The magnetization curve of the spin-½ Heisenberg orthogonal-dimer chain

Each cell n ∈ ℤ has spins aₙ, bₙ, cₙ and dₙ of length ½ (ħ = 1), and

H = H₀ − h Sᶻ_total, with H₀ = Σₙ [aₙ·bₙ + aₙ·cₙ + bₙ·dₙ + cₙ·dₙ + 0.5 (bₙ·cₙ + dₙ·aₙ₊₁)].

Bound M, the ground state's Sᶻ per cell, for h ≥ 0.

Bounds on energies, M and h are rounded outwards (lower ones down, upper ones up). Widths come from the printed bounds.

Let e(h) be the ground-state energy per cell. At h = 0.8, the translates of

K = a₂·b₂ + a₂·c₂ + b₂·d₂ + c₂·d₂ + 0.5 b₂·c₂ + 0.25 d₁·a₂ + 0.25 d₂·a₃ − 0.75 aᶻ₂ − 0.05 aᶻ₃ − 0.8 bᶻ₂ − 0.8 cᶻ₂ − 0.8 dᶻ₂

add up to H. The lowest sectors of K begin at −1.866 for total Sᶻ = −1 (15 states), −1.943 for 0 (20), −1.967 for 1 (15) and −1.635 for 2 (6). So e(0.8) ≥ −1.967.

Below, L ≤ e comes in the same way from clusters of up to ten spins, with the best added operator that cancels between translates. These are separate certificates, which are not printed, and L(0.8) = −1.89634 improves on the bound from K. A matrix-product state with ⟨H₀⟩ ≤ ε and magnetization m (both rounded safely) gives e ≤ U = ε − hm, rounded up. Reversing all spins shows that M ≥ 0 for h > 0. A ground state at h is a trial state at h′, so (h′ − h)M ≤ U(h) − L(h′), and the best h′ on each side gives the last column. A cluster certificate proves M = 2 for h > 2.281.

h | ε | m | U | L | proved M
0 | −1.89549 | 0 | −1.89549 | −1.89612 | within ±0.0011
0.2 | −1.89549 | 0 | −1.89549 | −1.89612 | 0 to 0.0015
0.4 | −1.89549 | 0 | −1.89549 | −1.89613 | 0 to 0.0022
0.6 | −1.89549 | 0 | −1.89549 | −1.89617 | 0 to 0.0043
0.8 | −1.89549 | 0 | −1.89549 | −1.89634 | 0 to 0.40
1 | −1.4513 | 0.5062 | −1.9575 | −1.974 | 0.30 to 0.72
1.2 | −1.1708 | 0.7615 | −2.0846 | −2.1 | 0.55 to 0.95
1.4 | −0.8693 | 1 | −2.2693 | −2.2736 | 0.84 to 1.01
1.6 | −0.8693 | 1 | −2.4693 | −2.473 | 0.978 to 1.019
1.8 | −0.8693 | 1 | −2.6693 | −2.673 | 0.98 to 1.15
2 | −0.3553 | 1.2653 | −2.8859 | −2.899 | 1.06 to 1.48
2.2 | 0.3712 | 1.6102 | −3.1712 | −3.1809 | 1.36 to 1.90
2.4 | 1.25 | 2 | −3.55 | −3.55 | 2

The trial energy −1.89549 exceeds L(0.8) by at most 0.00085, so M ≤ 0.00085/(0.8 − h) below 0.8. For 0 < h ≤ 0.6, this keeps M within 0 to 0.0043. The trial state at h = 0 has, averaged over n, ⟨aₙ·bₙ⟩ = −0.494, ⟨aₙ·cₙ⟩ = −0.494, ⟨bₙ·dₙ⟩ = −0.494, ⟨cₙ·dₙ⟩ = −0.494, ⟨bₙ·cₙ⟩ = 0.250 and ⟨dₙ·aₙ₊₁⟩ = −0.086.

The trial energy −0.8693 − h exceeds L(1.4) by at most 0.0043 and L(1.8) by at most 0.0037, so 1 − 0.0043/(h − 1.4) ≤ M ≤ 1 + 0.0037/(1.8 − h) in between. For 1.5 ≤ h ≤ 1.7, this keeps M within 0.957 to 1.037, where 1 is 1/2 of saturation. The trial state at h = 1.4 has, averaged over n, ⟨aᶻₙ⟩ = 0.225, ⟨bᶻₙ⟩ = 0.275, ⟨cᶻₙ⟩ = 0.275, ⟨dᶻₙ⟩ = 0.225, ⟨aₙ·bₙ⟩ = −0.242, ⟨aₙ·cₙ⟩ = −0.242, ⟨bₙ·dₙ⟩ = −0.242, ⟨cₙ·dₙ⟩ = −0.242, ⟨bₙ·cₙ⟩ = 0.250 and ⟨dₙ·aₙ₊₁⟩ = −0.052.

At h = 0.4, the rows 0 and 0.8 give (−1.89612 + 1.89549)/0.4 ≤ M ≤ (−1.89549 + 1.89634)/0.4. That interval depends on the cluster (a run of sites in the order a₁, b₁, c₁, d₁, a₂, …) as follows.

best of up to three clusters of each length, by the sum of both L | L(0) | L(0.8) | M(0.4) | width, as a part of saturation | time
a₁…a₂ | −1.922 | −1.998 | 0 to 0.26 | 13% | 0.1 s
a₁…b₂ | −1.922 | −1.971 | 0 to 0.19 | 9.5% | 0.2 s
a₁…c₂ | −1.9009 | −1.912 | 0 to 0.042 | 2.1% | 0.2 s
a₁…d₂ | −1.9009 | −1.9027 | 0 to 0.019 | 0.95% | 0.5 s
a₁…a₃ | −1.8965 | −1.8967 | 0 to 0.0031 | 0.16% | 2 s
first table (up to 10 spins) | −1.89612 | −1.89634 | 0 to 0.0022 | 0.11% | 10 s

The rounded table can't prove an exactly flat plateau, but it limits how wide one can be. A state of magnetization M has ⟨H₀⟩ ≥ L + hM for every row of the first table. To be a ground state it must lie at or below every trial energy, which is possible only between the fields listed here for chosen values of M.

M | ⟨H₀⟩ ≥ | lowest h | highest h
0 | −1.89612 | 0 | (−1.4513 + 1.89612)/0.5062 ≤ 0.88
1 | −0.873 | (−0.873 + 1.1708)/(1 − 0.7615) ≥ 1.24 | (−0.3553 + 0.873)/(1.2653 − 1) ≤ 1.96